Counting the bound states of the screened Coulomb potential of a 1s cloud

In the continuum in three dimensions, H = −∇² + V(r) (ħ = 1, mass ½), with V(r) = −120(1 + 1/r)e^(−2r). For E = 0, −70 and −300, limit the number N(ℓ) of levels below E with angular momentum ℓ, and the total Σ(2ℓ + 1)N(ℓ).

Limits and their constants are rounded outwards to the digits shown (lower ones down, upper ones up), before being turned into whole counts. The tables' limits and the percentages come from the printed numbers.

In t = ln r, N(ℓ) counts the levels of −d²/dt² − q below −λ², where λ = ℓ + ½ and q = r²(E − V). At E = 0, q = 120r(1 + r)e^(−2r), which peaks at r ≈ 0.71. As q ≤ 35.22 ≤ 6.5², only ℓ ≤ 5 can count (Hardy). Each nodal interval needs its own share of ∫q₊^p dt, where q₊ = max(q, 0) (Bargmann for p = 1, otherwise Glaser–Martin–Grosse–Thirring):
∫q₊ dt = 90, times 1/2, gives N ≤ 45.00/λ
∫q₊² dt = 4275/2 = 2137.5, times 3/16, gives N ≤ 400.8/λ³
∫q₊⁴ dt = 467926875/256 ≈ 1827800, times 945/8192, gives N ≤ 210900/λ⁷
∫√q₊ dt ≈ 23.306, times 2/π, gives N ≤ 14.84, as V is monotonic (Calogero–Cohn)
Solvable wells in t, with y ∝ r^b, give both limits. Morse's c + A(2y − y²) has ⌈(√A − √(λ² − c))/|b| − ½⌉ levels. Pöschl and Teller's c + Ay/(1 + y)² has ⌈(√(A + b²/4) − 2√(λ² − c))/b − ½⌉ levels. A negative count means none. Interval arithmetic proves:
(a) Aimed at ℓ = 4, y = √(r/0.71) allows q ≥ −38.39 + 73(2y − y²), so N ≥ ⌈16.588 − 2√(λ² + 38.39)⌉.
(b) Aimed at ℓ = 0, y = (r/0.9)^(3/4) allows q ≥ −1.06 + 30(2y − y²), so N ≥ ⌈6.802 − 4√(λ² + 1.06)/3⌉.
(c) Aimed at ℓ = 4, y = (r/0.65)² allows q ≤ 11.61 + 100y/(1 + y)², so N ≤ ⌈4.525 − √(λ² − 11.61)⌉ for λ² > 11.61.
(d) Aimed at ℓ = 0, y = (r/0.51)^(5/4) allows q ≤ 0.12 + 156y/(1 + y)², so N ≤ ⌈9.505 − 8√(λ² − 0.12)/5⌉.
The table has the three integral limits that depend on λ, which are to be rounded down, and the lettered ones, which are to be rounded up. Then come the range that all the limits prove, Calogero and Cohn's included, and the true N from a validated node count.
ℓ | p=1 | p=2 | p=4 | (a) | (b) | (c) | (d) | proved | N
0 | 90.0 | 3210 | 27000000 | 4.15 | 5.27 | none | 8.93 | 6–9 | 7
1 | 30.0 | 119 | 12400 | 3.83 | 4.37 | none | 7.17 | 5–8 | 6
2 | 18.0 | 25.7 | 346 | 3.22 | 3.19 | none | 5.55 | 4–6 | 4
3 | 12.9 | 9.35 | 32.8 | 2.35 | 1.93 | 3.73 | 3.94 | 3–4 | 3
4 | 10.0 | 4.40 | 5.65 | 1.27 | 0.64 | 1.59 | 2.33 | 2 | 2
5 | 8.19 | 2.41 | 1.39 | 0.01 | −0.66 | 0.21 | 0.73 | 1 | 1
The total, 95, is bracketed by 6 + 15 + 20 + 21 + 18 + 11 = 91 and 9 + 24 + 30 + 28 + 18 + 11 = 120. For ℓ ≤ 5, Bargmann alone allows 532, and all the integrals 236. Numerically, as λ rises from ½, N drops at λ ≈ 0.8423, 1.6545, 2.4522, 3.2394, 4.0187, 4.7919 and 5.5603. These have Σλ ≈ 22.5593 and Σλ³ ≈ 400.708, which are 50% and 99.98% of their Lieb–Thirring limits, 45.00 and 400.8.

At E = −70, q = 120r(1 + r)e^(−2r) − 70r², which peaks at r ≈ 0.34 and vanishes at 0.709. As q ≤ 19.61 ≤ 4.5², only ℓ ≤ 3 can count. The integrals are about 40.305, 529.84, 140220 and 14.199, so N ≤ 20.16/λ, 99.35/λ³, 16180/λ⁷ and 9.04.
(a) Aimed at ℓ = 0, y = r/0.34 allows q ≥ 19(2y − y²), so N ≥ ⌈3.858 − λ⌉.
(b) Aimed at ℓ = 2, y = (r/0.28)² allows q ≤ 3.51 + 72y/(1 + y)², so N ≤ ⌈3.773 − √(λ² − 3.51)⌉ for λ² > 3.51.
(c) Aimed at ℓ = 0, y = (r/0.31)^(3/4) allows q ≤ 20(2y − y²), so N ≤ ⌈5.463 − 4λ/3⌉.
ℓ | p=1 | p=2 | p=4 | (a) | (b) | (c) | proved | N
0 | 40.4 | 795 | 2080000 | 3.35 | none | 4.80 | 4–5 | 4
1 | 13.5 | 29.5 | 947 | 2.35 | none | 3.47 | 3–4 | 3
2 | 8.07 | 6.36 | 26.6 | 1.35 | 2.12 | 2.13 | 2–3 | 2
3 | 5.76 | 2.32 | 2.52 | 0.35 | 0.82 | 0.80 | 1 | 1
The total, 30, is bracketed by 4 + 9 + 10 + 7 = 30 and 5 + 12 + 15 + 7 = 39.

At E = −300, q = 120r(1 + r)e^(−2r) − 300r², which peaks at r ≈ 0.14 and vanishes at 0.289. As q ≤ 8.61 ≤ 3.5², only ℓ ≤ 2 can count. The integrals are about 17.25205, 98.980, 5022.8 and 9.2336, so N ≤ 8.627/λ, 18.56/λ³, 579.5/λ⁷ and 5.88.
(a) Aimed at ℓ = 0, y = r/0.14 allows q ≥ 8.3(2y − y²), so N ≥ ⌈2.380 − λ⌉.
(b) Aimed at ℓ = 2, y = r/0.16 allows q ≤ 1.28 + 7.6(2y − y²), so N ≤ ⌈2.257 − √(λ² − 1.28)⌉ for λ² > 1.28.
(c) Aimed at ℓ = 0, y = r/0.2 allows q ≤ 12(2y − y²), so N ≤ ⌈2.965 − λ⌉.
ℓ | p=1 | p=2 | p=4 | (a) | (b) | (c) | proved | N
0 | 17.3 | 149 | 74200 | 1.88 | none | 2.47 | 2–3 | 2
1 | 5.76 | 5.50 | 33.92 | 0.88 | 1.28 | 1.47 | 1–2 | 1
2 | 3.46 | 1.19 | 0.95 | −0.12 | 0.03 | 0.47 | 0 | 0
The total, 5, is bracketed by 2 + 3 = 5 and 3 + 6 = 9.